A moment hierarchy for spins 1/2 on a fullerene cage of 12 pentagons and 6 hexagons

All 32 sites have spin s = 1/2. H = Σ J Sᵢ·Sⱼ over 48 bonds:
J = 1 on the path 1–2–…–32, 1–5, 1–15, 2–13, 3–11, 4–9, 6–17, 7–20, 8–22, 10–23, 12–32, 14–30, 16–29, 18–28, 19–26, 21–25, 24–32, 27–31
It has 4.3×10⁹ states and 12 site symmetries. Enclose its ground-state energy E₀.

Bounds are rounded outwards (lower ones down, upper ones up). Gaps and percentages come from the printed bounds.

Luttinger–Tisza. As a matrix, J + diag(μ) ⪰ 0 for μ = 2.38 on {1,4,8,11,13,16,18,20,23,25,27,30}, 2.05 on {2,3,21,22,28,29}, 2.71 on {5,7,12,17,24,31}, 2.98 on {6,32} and 2.67 on {9,10,14,15,19,26}. Then H + ½Σ μSᵢ² is a sum of squares, and E₀ ≥ −½Σ μ s(s+1) = −½(12×2.38×0.75 + 6×2.05×0.75 + 6×2.71×0.75 + 2×2.98×0.75 + 6×2.67×0.75) ≥ −29.663. With s² instead, unentangled states have ⟨H⟩ ≥ −9.888.

Or split H into solvable pieces and their symmetry images, and add up the minima. S(A) sums the spins on the sites A:
  0.5 S₁·S(2,5,15) ≥ −0.5×(1/2)×(3/2 + 1) = −0.625 [12 images]
  0.5 S₂·S(1,3,13) ≥ −0.5×(1/2)×(3/2 + 1) = −0.625 [6 images]
  0.5 S₅·S(1,4,6) ≥ −0.5×(1/2)×(3/2 + 1) = −0.625 [6 images]
  0.5 S₆·S(5,7,17) ≥ −0.5×(1/2)×(3/2 + 1) = −0.625; likewise S₃₂·S(12,24,31)
  0.5 S₉·S(4,8,10) ≥ −0.5×(1/2)×(3/2 + 1) = −0.625 [6 images]
Pairs in several pieces get their full J: 2×0.5 = 1 on 1–2, 1–5, 1–15, 2–3, 5–6, 9–10 (and pairs equivalent by symmetry). So E₀ ≥ −12×0.625 − 6×0.625 − 6×0.625 − 2×0.625 − 6×0.625 = −20. Luttinger–Tisza's optimum would make 0.5 S₆·S(5,7,17) ≈ −1.12, below its minimum.

Singlets on 1–15, 2–13, 3–11, 4–5, 6–17, 7–20, 8–22, 9–10, 12–32, 14–30, 16–29, 18–28, 19–26, 21–25, 23–24, 27–31 give E₀ ≤ −16×0.75 = −12.

Matrix-product states of spin 0 keeping 10, 30, 100 and 300 multiplets (28 s) certify E₀ ≤ −15.338, −15.783, −15.919 and −15.935. From below, minimize ⟨H⟩ over moments that obey ⟨O†O⟩ ≥ 0 for O in a growing span of operators, and two commutator conditions that any ground state meets. Quadratics are Sᵢ·Sⱼ, Sᵢ×Sⱼ and the symmetric traceless tensors SᵢᵃSⱼᵇ. Gaps are relative to the best trial energy, −15.935:
  the identity and the 32 spins, which is Luttinger–Tisza with the best μ (55 moments, <0.1 s): E₀ ≥ −29.637, gap 86%
  + quadratics on the 48 bonds (352 moments, 0.3 s): E₀ ≥ −18.070, gap 13%
  + quadratics on 144 pairs within distance 2 (2289 moments, 9 s): E₀ ≥ −17.492, gap 9.8%
  + ⟨[H, Sᵢ·Sⱼ×Sₖ]⟩ = 0 on connected sites (2289 moments, 8 s): E₀ ≥ −17.486, gap 9.7%
  + ⟨[O†, [H, O]]⟩ ≥ 0 on bonds (2289 moments, 9 s): E₀ ≥ −17.178, gap 7.8%
So −0.5369 ≤ E₀/32 ≤ −0.4979. Entanglement gains at least −9.888 + 15.935 = 6.047, and the enclosure's width, 1.243, is 21% of that.

The quadratics gain 12.145 in reaching −17.492. That bound falls to −17.678 (2% of the gain lost) without Sᵢ·Sⱼ, falls to −18.182 (6% of the gain lost) without Sᵢ×Sⱼ and falls to −17.499 (under 1% of the gain lost) without the tensors.

Uncertified mean ⟨Sᵢ·Sⱼ⟩ in the last relaxation (trial state in brackets), for 96 of the 496 pairs:
  distance 1: −0.303 (−0.163) on 12 pairs like 1–2, −0.365 (−0.356) on 12 pairs like 1–5, −0.403 (−0.415) on 12 pairs like 1–15, −0.408 (−0.606) on 3 pairs like 2–3, −0.381 (−0.363) on 6 pairs like 5–6, −0.274 (−0.244) on 3 pairs like 9–10
  distance 2: 0.061 (0.110) on 12 pairs like 1–3
  distance 3: −0.165 (−0.129) on 12 pairs like 1–7
  distance 4: 0.130 (0.111) on 12 pairs like 1–8
  distance 5: −0.147 (−0.106) on 12 pairs like 1–19
The pieces' gap of 26% arises as the trial state's unrounded correlations give 0.5 S₁·S(2,5,15) ≈ −0.47 against −0.625, 0.5 S₂·S(1,3,13) ≈ −0.47 against −0.625, 0.5 S₅·S(1,4,6) ≈ −0.54 against −0.625, 0.5 S₆·S(5,7,17) ≈ −0.54 against −0.625 and 0.5 S₉·S(4,8,10) ≈ −0.54 against −0.625.

With ⟨H⟩ at most the trial energy, quadratics and commutators certify that in any ground state ⟨Sᵢ·Sⱼ⟩, averaged over the 12 pairs like 1–2, is in [−0.479, −0.046], out of [−0.75, 0.25]. Likewise S(S+1) ≤ 21.4, so the total spin is at most 4.